A strict-correlation bound on the ground state of five electrons hopping on 5 sites of a honeycomb lattice

A finite lattice model has five spin-½ electrons, at most two per site. Along two unit vectors at 60°, the sites are A (1,0), B (3,0), C (1,1), D (2,1), E (0,2):

  A   B
   C D
  E

The Coulomb pair energy 36/r is rounded to w = 36, 21, 18, 14 at squared distances r² = 1, 3, 4, 7. A pair on one site has w = 70. With n_i counting the particles on site i, the Hamiltonian is Ĥ = T + W, where W is the total repulsion and T hops with amplitude −t = −3 along the bonds AC, BD, CD, CE. E₀ is its lowest eigenvalue.

Bounds are rounded outwards (lower ones down, upper ones up). Gaps come from the printed numbers.

The pair energies are
   A  B  C  D  E
A 70 18 36 21 21
B    70 21 36 14
C       70 36 36
D          70 21
E             70

Upper bounds. Without hopping, the best configuration (list of occupied sites) is ABDEE, with repulsion 18 + 21 + 21 + 21 + 36 + 14 + 14 + 21 + 21 + 70 = 257, so E₀ ≤ 257. A trial vector from diagonalizing 100 states of least |S_z| gives E₀ ≤ 251.63, with ⟨n⟩ = A 1.06, B 1.07, C 0.42, D 0.93, E 1.52. Gaps are relative to the 5.37 that hopping gains.

Lower bounds. For any potential u, Ĥ = (T + Σ u_i n_i) + (W − Σ u_i n_i). The first part describes free fermions, and is at least the sum of its lowest filled levels, which are rounded down here. The second is classical, and is at least its minimum over the 51 configurations.
1. Take u = 0. The filled levels sum to −2·5.55 − 2·2.30 + 0.00 = −15.70. The classical minimum is 257, at ABDEE. So E₀ ≥ 241.30 (gap 192%).
2. Take the mean field of the trial occupations, Σ_{j≠i} w_ij ⟨n_j⟩ + 35⟨n_i⟩, rounded and shifted: u = (3, 0, 44, 20, 5). The filled levels sum to −2·0.45 + 2·2.75 + 4.79 = 9.39. The classical minimum is 260 − 72 = 188, at ABCDE. So E₀ ≥ 197.39 (gap 1010%).
3. Maximize over u, which is Kohn–Sham theory with the strictly correlated functional, and round: u = (1, 1, 3, 1, 0). The filled levels sum to −2·3.96 − 2·1.36 + 0.54 = −10.10. The classical minimum is 260 − 6 = 254, at ABCDE (tied with ABDEE). So E₀ ≥ 243.90 (gap 144%).

Before u is rounded, mixtures of the free ground states and of the classical minima share one density, A 1.00, B 1.00, C 0.74, D 1.00, E 1.26 (uncertified). The determinant of the filled levels is itself a trial state, with energy at most 279.2, which is worse than not hopping at all. The gap of 7.73 has two sources: the trial vector lies 5.81 above step 3's sum of levels and 1.92 above its classical minimum. Eight of the vector's likeliest configurations are
configuration | repulsion W | Σu | W − Σu above its minimum | probability
ABDEE | 257 | 3 | 0 | 0.486
ABCDE | 260 | 6 | 0 | 0.362
AABDE | 261 | 4 | 3 | 0.056
ABBCE | 269 | 6 | 9 | 0.044
ABBEE | 274 | 3 | 17 | 0.030
ABCEE | 287 | 5 | 28 | 0.0039
ABDDE | 279 | 4 | 21 | 0.0034
ADDEE | 308 | 3 | 51 | 0.0032

Changing the hopping, with u optimized anew and each gap relative to that hopping's gain:
t | E₀ ≥, with u = 0 | E₀ ≥, best u | E₀ ≤ | gap
1 | 251.7 | 253.68 | 256.20 | 315%
2 | 246.5 | 248.96 | 254.25 | 192%
3 | 241.3 | 243.90 | 251.63 | 144%
8 | 215.1 | 218.04 | 233.88 | 69%
20 | 152.4 | 155.41 | 180.73 | 33%
80 | −161.2 | −158.12 | −122.03 | 9.5%